Cutting a C₁₄H₁₂ dianion with two hexagons into fragments: lower bounds in the Hubbard model

The neutral parent is C₁₄H₁₂, with the SMILES C=C1C=CC2=C(C(=C)C=CC2=C)C1=C. Its 14 carbons, numbered in that order, have one π orbital each, and the 15 bonds are 1–2–…–8, 9–10–11–12, 13–14, 2–13, 5–11, 6–13 and 7–9. The Hamiltonian is H = −t Σ hᵢⱼ + U Σ nᵢ↑nᵢ↓, where hᵢⱼ = Σσ (c†ᵢσ cⱼσ + h.c.) hops along a bond. Here t = 1 and U = 3, so energies are in units of t.

We bound E₀, the lowest energy of this finite lattice model with 16 π electrons, using interacting pieces of at most six atoms.

Bounds are rounded outwards (lower ones down, upper ones up). Gaps and percentages come from the printed numbers.

From above, the best determinant found, which breaks spin symmetry with |n↑ − n↓| up to 0.73, gives −4.125 and a matrix-product state of bond dimension 200 gives E₀ ≤ −5.621, with a hopping energy of −15.5. For a lower bound, put xᵢ = nᵢ − 1 and qᵢ = xᵢ²/2. Since Σxᵢ = 2, the on-site terms equal 3Σqᵢ + 3, and any multiple μ(Σxᵢ − 2) can be subtracted. If H is cut into pieces, E₀ is at least the sum of their lowest eigenvalues, each taken over all electron numbers N and spins S (Anderson's bound).

Start with the bonds. Each term is shared equally among those of the 15 pieces that contain it. Here μ = 1.8, which leaves a constant of 6.6. Like pieces share a row.

piece | how many | N, S | energy ≥
−h₁₂ + 3q₁ + q₂ − 1.8x₁ − 0.6x₂ | 4 | 2, 0 | −1.363
−h₂₃ + q₂ + 1.5q₃ − 0.6x₂ − 0.9x₃ | 4 | 2, 0 | −1.482
−h₂,₁₃ + q₂ + q₁₃ − 0.6(x₂ + x₁₃) | 5 | 2, 0 | −1.562
−h₃₄ + 1.5(q₃ + q₄) − 0.9(x₃ + x₄) | 2 | 2, 0 | −1.387

So E₀ ≥ 6.6 − 4×1.363 − 4×1.482 − 5×1.562 − 2×1.387 = −15.364. The pieces' ground states disagree: ⟨q₂⟩ is 0.172 in {1, 2} but 0.189 in {2, 13} (the trial state has 0.180). Moving a little of a term to the piece where it contributes the higher energy raises the sum.

The next table tunes the shares, then adds a free-electron piece that spans the whole graph (its minimum is −Σ|one-electron levels|), and then lets overlapping pieces trade terms Sᵢ·Sⱼ, xᵢxⱼ and longer hops that cancel in the sum. Each entry has its own tuned μ. A piece that lies inside a larger one is dropped. A linking piece is a bond that those rings miss, with its neighbours if that makes at most six.

pieces | how many | atoms in each | equal | tuned | free piece | trades | gap/hopping energy | seconds
bonds | 15 | 2 | −14.99 | −14.87 | −9.34 | −9.34 | 24% | 3.5
stars (an atom and its neighbours) | 10 | 3–4 | −8.07 | −7.14 | −7.12 | −6.94 | 8.5% | 5.3
connected triples | 22 | 3 | −10.08 | −9.42 | −8.23 | −7.91 | 15% | 11
hexagons with linking pieces | 6 | 4–6 | −7.89 | −6.90 | −6.88 | −6.73 | 7.2% | 14
connected sets of four | 36 | 4 | −9.64 | −6.96 | −6.96 | −6.74 | 7.2% | 50
bonds with all their neighbours | 11 | 4–6 | −7.91 | −6.61 | −6.61 | −6.26 | 4.1% | 60

For the bonds with all their neighbours, the three steps remove 57%, 0% and 15% of the equal shares' gap.

Here is a whole certificate on the hexagons with linking pieces, with the shares from the column “tuned” rounded. Here μ = 0.95, which leaves a constant of 4.9. A piece's slack is its mean in the trial state less its bound.

piece | copies | N, S | energy ≥ | slack
−h₁₂ − 0.6h₂₃ − 0.4h₂,₁₃ + 3q₁ + 2.55q₂ + 0.45q₃ + 0.05q₁₃ − 0.95x₁ − 0.75x₂ − 0.05x₃ | 1 | 5, 1/2 | −1.527 | 0.119
−0.4h₂₃ − 0.15h₂,₁₃ − (h₃₄ + h₄₅) − 0.7h₅₆ − 0.3h₆,₁₃ + 0.4q₂ + 2.55q₃ + 3q₄ + 2.05q₅ + 1.5q₆ + 0.35q₁₃ − 0.2(x₂ + x₁₃) − 0.9x₃ − 0.95x₄ − 0.55x₅ − 0.45x₆ | 1 | 7, 1/2 | −2.845 | 0.416
−0.45h₂,₁₃ − 0.7h₆,₁₃ − h₁₃,₁₄ + 0.05q₂ + 0.3q₆ + 2.6q₁₃ + 3q₁₄ − 0.05x₆ − 0.75x₁₃ − 0.95x₁₄ | 1 | 4, 1 | −1.682 | 0.141
−0.3(h₅₆ + h₅,₁₁ + h₆₇) − 0.5(h₇₉ + h₁₀,₁₁) − h₉,₁₀ + 0.7q₅ + 0.9q₆ + 0.5q₇ + 2.95(q₉ + q₁₀) + 0.55q₁₁ − 0.35(x₅ + x₆) − 0.25(x₇ + x₁₁) − 0.95(x₉ + x₁₀) | 1 | 6, 0 | −2.296 | 0.335
−0.7h₅,₁₁ − 0.5h₁₀,₁₁ − h₁₁,₁₂ + 0.25q₅ + 0.05q₁₀ + 2.45q₁₁ + 3q₁₂ − 0.05x₅ − 0.7x₁₁ − 0.95x₁₂ | 1 | 4, 1 | −1.753 | 0.161
−0.7h₆₇ − h₇₈ − 0.5h₇₉ + 0.3q₆ + 2.5q₇ + 3q₈ + 0.05q₉ − 0.1x₆ − 0.7x₇ − 0.95x₈ | 1 | 5, 1/2 | −1.742 | 0.151

So E₀ ≥ 4.9 − 1.527 − 2.845 − 1.682 − 2.296 − 1.753 − 1.742 = −6.945. The slacks add up to 1.323, which is this certificate's gap up to rounding, and 31% of that lies in the piece on {2, 3, 4, 5, 6, 13}. The best entry in the table of all the cuts gives −6.26 ≤ E₀ ≤ −5.621.